Ground state of a quantum tree with five Dirichlet ends

The wires are AD, DE, GI, BO of length 1; AB, DF, GH of length 2; BC, DG, HJ, AO, HO, IO, IO of length 3. On each, the Hamiltonian is −d²/dx². At an end marked O, ψ = 0. At the vertices A to J, ψ is continuous and its outgoing slopes add up to zero. Bound the lowest level λ₁.

Bounds are rounded outwards (lower ones down, upper ones up), and the tabulated energies are rounded up. Gaps come from the printed bounds.

The total length is 31, and cutting BC, DE, DF or HJ would isolate a part from O, so rearrangement onto an interval with one free end gives λ₁ ≥ π²/3844 ≥ 0.00256.

The torsion function w solves −w″ = 1. Its vertex values, named after the vertices, obey Σ(own − neighbour's)/ℓ = Σℓ/2, summed over a vertex's wires, of lengths ℓ:

11A − 3B − 6D = 18
−3A + 11B − 2C = 18
−2B + 2C = 9
−6A + 17D − 6E − 3F − 2G = 21
−2D + 2E = 1
−D + F = 2
−2D + 11G − 3H − 6I = 18
−3G + 7H − 2J = 24
−6G + 10I = 21
−2H + 2J = 9

So (A, B, C, D, E, F, G, H, I, J) = (1131, 635, 1022, 1498, 1541, 1670, 1309, 1353, 966, 1740)/86.

wire | ℓ | w, with x from the first end | maximum | ∫w | ∫w²
AB | 2 | 1131/86 − 81x/43 − x²/2 | 13.15 at A | 21.2016 | 230.341
AD | 1 | 1131/86 + 205x/43 − x²/2 | 749/43 at D | 15.3682 | 237.701
BC | 3 | 635/86 + 3x − x²/2 | 511/43 at C | 31.1512 | 328.865
DE | 1 | 749/43 + x − x²/2 | 17.92 at E | 17.7519 | 315.154
DF | 2 | 749/43 + 2x − x²/2 | 835/43 at F | 37.5039 | 703.981
DG | 3 | 749/43 + 33x/43 − x²/2 | 17.71 at x = 33/43 | 2202/43 | 875.676
GH | 2 | 1309/86 + 54x/43 − x²/2 | 16.01 at x = 54/43 | 31.6202 | 500.005
GI | 1 | 1309/86 − 150x/43 − x²/2 | 15.22 at G | 13.3101 | 178.485
HJ | 3 | 1353/86 + 3x − x²/2 | 870/43 at J | 56.1977 | 1058.126
AO | 3 | 1131/86 − 124x/43 − x²/2 | 13.15 at A | 945/43 | 204.568
BO | 1 | 635/86 − 296x/43 − x²/2 | 7.384 at B | 3.7752 | 18.797
HO | 3 | 1353/86 − 161x/43 − x²/2 | 15.73 at H | 25.8488 | 284.937
IO | 3 | 483/43 − 193x/86 − x²/2 | 483/43 at I | 19.0988 | 153.469
IO | 3 | 483/43 − 193x/86 − x²/2 | 483/43 at I | 19.0988 | 153.469

For a positive function, the least value of −w″/w is a lower bound (Barta), so λ₁ ≥ 1/max w ≥ 0.04942. As a trial state, w gives λ₁ ≤ ∫w/∫w² ≈ 365.112/5243.57, at most 0.06964.

Grounding one more vertex (ψ = 0 there) gives a lowest level of at most λ₂. The new torsion function peaks at 609/34 for A, 19.59 for B, 20.01 for C, 33/2 for D, 17.85 for E, 18.37 for F, 25/2 for G, 16.11 for H, 15.72 for I and 17.90 for J. With G grounded it has A = 9, B = 6, C = 21/2, D = 21/2, E = 11, F = 25/2, H = 33/5, I = 21/10, J = 111/10 and peaks at F, so Barta gives λ₂ ≥ 0.0800.

The energy of w is 365.112/5243.57 ≈ 0.06963, and its variance is 31/5243.57 − 0.06963² ≈ 0.001064. Temple's bound is 0.06963 − 0.001064/(0.08 − 0.06963), which leaves nothing. Each further step solves −v″ = w and replaces w by v. The table gives its energy and variance, and Temple's bound both with λ₂ ≥ 0.08 and with λ₂ ≥ 0.114, which an exact count of levels proves.

step | upper | variance | lower, with 0.08 | with 0.114 | smaller gap/upper | time so far
1 | 0.06964 | 0.001064 | no bound | 0.04565 | 34% | <1 ms
2 | 0.0675966 | 2.7×10⁻⁵ | 0.06541 | 0.06701 | 0.87% | 2 ms
3 | 0.067398 | 4.021×10⁻⁶ | 0.067078 | 0.067311 | 0.13% | 3 ms
4 | 0.0673536 | 1.02×10⁻⁶ | 0.067272 | 0.067331 | 0.034% | 5 ms